Sharing the kinetic energy among the terms of the potential −1/r^(3/2) + ln r + r³

In the continuum in three dimensions, H = −∇² + V(r) (ħ = 1, mass ½), with V(r) = −1/r^(3/2) + ln r + r³. Bound the lowest level E for ℓ = 0, ℓ = 4 and ℓ = 6 by splitting H into three one-term problems. Errors, in brackets, are relative to the kinetic energy.

Bounds are rounded outwards (lower ones down, upper ones up), and the scaled levels ε are rounded down. Errors come from the printed numbers.

Give each term a share x of T = −∇². The lowest level of a sum is at least the sum of the lowest levels, which by scaling are ε/x³ for −1/r^(3/2), [ε − ½ ln(1/x)] for ln r and x^(3/5) ε for r³. Each ε is the level for coefficients of unit size. It depends on λ, where the centrifugal term is (λ² − ¼)/r². Validated node counts bound ε from below. The best shares make ⟨T⟩ equal in the pieces' own ground states. Next, λ²/r² can have its own shares y, so that a piece's kinetic part is proportional to x(−d²/dr² − 1/(4r²)) + yλ²/r², and its own λ is λ√(y/x). The best y make the pieces agree on ⟨1/r²⟩ too. Moments are uncertified, as is a piece's slack, which is its energy in the true state minus its lowest level. Errors are measured from the middle of the true level's interval.

For ℓ = 0, λ = 0.5, and the true level has 0.7373 < E < 0.7374, ⟨T⟩ ≈ 4.16 and ⟨1/r²⟩ ≈ 8.27. With ε = −0.29863, 1.04433 and 3.45056, equal shares give −8.063 + 0.495 + 1.785, or E ≥ −5.79 (157%), and ⟨T⟩ ≈ 72.6, 1.50 and 3.21. Shares 0.687, 0.124 and 0.189 give −0.9210 + 0.0006 + 1.2699, or E ≥ 0.34 (9.6%), with ⟨T⟩ ≈ 4.02, 4.03 and 4.03, and ⟨1/r²⟩ ≈ 9.70, 6.56 and 5.08. With both kinds of share:
term | x | y | own λ | ε | level | ⟨1/r²⟩ | share of slack
−1/r^(3/2) | 0.46 | 0.8606 | 0.68390 | −0.090025 | −0.925 | 8.67 | 53%
ln r | 0.17 | 0.0703 | 0.32153 | 0.88782 | 0.002 | 8.67 | 4%
r³ | 0.37 | 0.0691 | 0.21608 | 2.7228 | 1.499 | 8.67 | 43%
This sums to E ≥ 0.57 (4.0%), so y removes 58% of the error. The radial function exp(−½r/b) has ⟨H⟩ ≈ 0.25/b² − 0.443113/b^(3/2) + 0.922784 + ln b + 60b³. At b = 0.233 that is 4.6050 − 3.9399 − 0.5339 + 0.7590, so E ≤ 0.90 (3.9%). The radial function exp(−½(r/b)^1.2) has ⟨H⟩ ≈ 0.467023/b² − 0.681844/b^(3/2) + 0.585964 + ln b + 18.0541b³. At b = 0.335 that is 4.16149 − 3.51656 − 0.50766 + 0.67875, so E ≤ 0.817 (1.9%).

For ℓ = 4, λ = 4.5, and the true level has 15.60024 < E < 15.60025, ⟨T⟩ ≈ 9.68 and ⟨1/r²⟩ ≈ 0.386. With ε = −0.00000809249, 2.49711 and 15.5358, equal shares give −0.0002 + 1.948 + 8.036, or E ≥ 9.98 (58%), and ⟨T⟩ ≈ 0.00197, 1.50 and 14.5. Shares 0.0398, 0.0516 and 0.9086 give −0.1284 + 1.0150 + 14.6675, or E ≥ 15.554 (0.48%), with ⟨T⟩ ≈ 9.68, 9.69 and 9.69, and ⟨1/r²⟩ ≈ 0.443, 0.413 and 0.384. With both kinds of share:
term | x | y | own λ | ε | level | ⟨1/r²⟩
−1/r^(3/2) | 0.0049 | 0.0449 | 13.622 | −0.0000000141609 | −0.12037 | 0.387
ln r | 0.026 | 0.0578 | 6.7095 | 2.85054 | 1.02571 | 0.386
r³ | 0.9691 | 0.8973 | 4.3301 | 14.9727 | 14.69337 | 0.386
This sums to E ≥ 15.5987 (0.016%), so y removes 97% of the error. The radial function r⁴ exp(−½(r/b)^2.2) has ⟨H⟩ ≈ 7.070315/b² − 0.378074/b^(3/2) + 0.684599 + ln b + 9.40817b³. At b = 0.855 that is 9.67178 − 0.47822 + 0.52795 + 5.88035, so E ≤ 15.6019 (0.017%).

For ℓ = 6, λ = 6.5, and the true level has 22.704449 < E < 22.704450, ⟨T⟩ ≈ 13.8 and ⟨1/r²⟩ ≈ 0.279. With ε = −0.00000101928, 2.82191 and 22.4001, equal shares give −0.00003 + 2.27 + 11.59, or E ≥ 13.8 (65%), and ⟨T⟩ ≈ 0.000248, 1.50 and 20.9. Shares 0.0217, 0.0363 and 0.942 give −0.0998 + 1.1639 + 21.6113, or E ≥ 22.675 (0.21%), with ⟨T⟩ ≈ 13.8, 13.8 and 13.8, and ⟨1/r²⟩ ≈ 0.310, 0.294 and 0.278. With both kinds of share:
term | x | y | own λ | ε | level | ⟨1/r²⟩
−1/r^(3/2) | 0.0032 | 0.0236 | 17.652 | −0.00000000309585 | −0.094478 | 0.279
ln r | 0.017 | 0.0396 | 9.9206 | 3.21015 | 1.172879 | 0.279
r³ | 0.9798 | 0.9368 | 6.3558 | 21.8916 | 21.625192 | 0.279
This sums to E ≥ 22.70359 (0.0062%), so y removes 97% of the error. The radial function r⁶ exp(−½(r/b)^2.2) has ⟨H⟩ ≈ 9.8926015/b² − 0.2953806/b^(3/2) + 0.838396 + ln b + 14.189722b³. At b = 0.848 that is 13.756844 − 0.378258 + 0.673521 + 8.652895, so E ≤ 22.70501 (0.0041%).